Temple and Lehmann bounds for a power plus a logarithm in the p wave

In the continuum in three dimensions, H = −∇² + V(r) (ħ = 1, mass ½), with V(r) = √r + ln r. Bound the lowest level E with ℓ = 1, using N-term polynomials in r times r² e^(−0.9r) or in r² times r² e^(−0.175r²) as reduced radial functions. Errors are relative to the kinetic energy.

Bounds are rounded outwards (lower ones down, upper ones up), and Temple's parameter ρ is rounded down. Errors and the gap come from the printed numbers.

Temple's bound, E ≥ ⟨H⟩ − σ²/(ρ − ⟨H⟩) with σ² = ⟨H²⟩ − ⟨H⟩², follows from (H − E)(H − ρ) ≥ 0. It needs a ρ above ⟨H⟩ and no higher than the rest of this sector's spectrum. Interval arithmetic shows V + 2/r² ≥ 4.9029 + 0.068544/sinh²(0.24r) − 3.30382656 sech²(0.24r). That Pöschl–Teller potential, a constant plus α²s(s − 1)/sinh²(αr) − α²b(b + 1) sech²(αr) with α = 0.24, s = 1.7 and b = 7.09, adds −α²(b − s − 2n)² to that constant for n nodes. It therefore has its second level at 4.9029 − (0.24·3.39)² ≈ 4.2410, so take ρ = 4.24. For reference, node counting gives 3.30417663 < E < 3.30417664, with a kinetic energy near 0.890. The tables give the N-term Ritz upper bound, that state's variance and Temple bound, and Lehmann's lower bound. Brackets give errors from the middle of the node count's interval.

For u = r² e^(−0.9r), Hu/u = 3.6/r − 0.81 + √r + ln r. ⟨1/r⟩ = 9/20 = 0.45, ⟨√r⟩ = 105√5 √π/256 ≈ 1.62558 and ⟨ln r⟩ ≈ 0.918331, so ⟨H⟩ ≈ 3.35391. The square is 12.96/r² − 5.832/r + 7.2/√r + 0.6561 − 1.62√r + r + ln²(r) + 7.2 ln(r)/r − 1.62 ln r + 2√r ln r, so ⟨H²⟩ ≈ 3.49920 − 2.62440 + 4.68168 + 0.65610 − 2.63345 + 2.77778 + 1.06465 + 2.16539 − 1.48770 + 3.32694 ≈ 11.4262 and σ² ≈ 0.1775. Temple subtracts 0.1775/0.8861 ≈ 0.2003.
With u normalized and ru added, the matrices of 1, H and H² are S ≈ [[1, 2.77778], [2.77778, 9.25926]], H ≈ [[3.35391, 9.42354], [9.42354, 33.3347]] and G ≈ [[11.4262, 32.0715], [32.0715, 122.275]]. From the unrounded entries, Ritz's equation is λ² − 7.79967λ + 14.9032 ≈ 0. Lehmann's bound, the best Temple bound in the span, is the root below ρ of det(G − ρH − λ(H − ρS)), here λ² − 12.5508λ + 30.3573 ≈ 0.
N | Ritz | its σ² | its Temple bound | Lehmann
1 | 3.354 (5.6%) | 0.1775 | 3.153 (17%) | 3.153 (17%)
2 | 3.348 (4.9%) | 0.2391 | 3.079 (25%) | 3.271 (3.7%)
3 | 3.3169 (1.4%) | 0.0498 | 3.262 (4.7%) | 3.3005 (0.41%)
4 | 3.30501 (0.094%) | 0.00310 | 3.3016 (0.29%) | 3.3028 (0.15%)
6 | 3.304376 (0.022%) | 0.00232 | 3.3018 (0.27%) | 3.30354 (0.072%)
8 | 3.3041789 (0.00025%) | 0.0000282 | 3.304148 (0.0032%) | 3.304158 (0.0021%)
At N = 8 (0.1 s), the Ritz state's innermost 1% of probability carries 67% of σ², and its outermost 1% carries 20%. The node count's ρ = 4.289 would take Lehmann's bound to 3.3041689 (0.00087%).

For u = r² e^(−0.175r²), Hu/u = 1.75 + √r − 0.1225r² + ln r. ⟨√r⟩ ≈ 1.57300425, ⟨r²⟩ = 50/7 ≈ 7.14285714 and ⟨ln r⟩ ≈ 0.876489383, so ⟨H⟩ ≈ 3.3244936. The square is 3.0625 + 3.5√r + r − 0.42875r² − 0.245r^(5/2) + 0.01500625r⁴ + ln²(r) + 3.5 ln r + 2√r ln r − 0.245r² ln r, so ⟨H²⟩ ≈ 3.0625000 + 5.5055149 + 2.5430785 − 3.0625000 − 3.0280332 + 1.0718750 + 0.8908231 + 3.0677128 + 2.9395095 − 1.8838564 ≈ 11.106624 and σ² ≈ 0.054366. Temple subtracts 0.054366/0.91551 ≈ 0.05938.
Adding r²u gives S ≈ [[1, 7.14286], [7.14286, 71.4286]], H ≈ [[3.32449, 23.7985], [23.7985, 260.589]] and G ≈ [[11.1066, 79.7479], [79.7479, 974.582]]. From the unrounded entries, Ritz's equation is λ² − 7.74561λ + 14.6978 ≈ 0. Lehmann's is λ² − 8.52066λ + 17.1601 ≈ 0.
N | Ritz | its σ² | its Temple bound | Lehmann
1 | 3.325 (2.3%) | 0.0544 | 3.265 (4.4%) | 3.265 (4.4%)
2 | 3.325 (2.3%) | 0.0542 | 3.265 (4.4%) | 3.265 (4.4%)
3 | 3.3073 (0.35%) | 0.0173 | 3.288 (1.8%) | 3.292 (1.4%)
4 | 3.3065 (0.26%) | 0.0137 | 3.291 (1.5%) | 3.293 (1.3%)
6 | 3.30473 (0.062%) | 0.00539 | 3.2989 (0.59%) | 3.2995 (0.53%)
8 | 3.304375 (0.022%) | 0.00269 | 3.3014 (0.31%) | 3.3017 (0.28%)
At N = 8 (0.8 s), the Ritz state's innermost 1% of probability carries 57% of σ², and its outermost 1% carries 6%.

With ρ = 4.24, the tables give at best 3.304158 ≤ E ≤ 3.3041789, a gap of 0.0023%.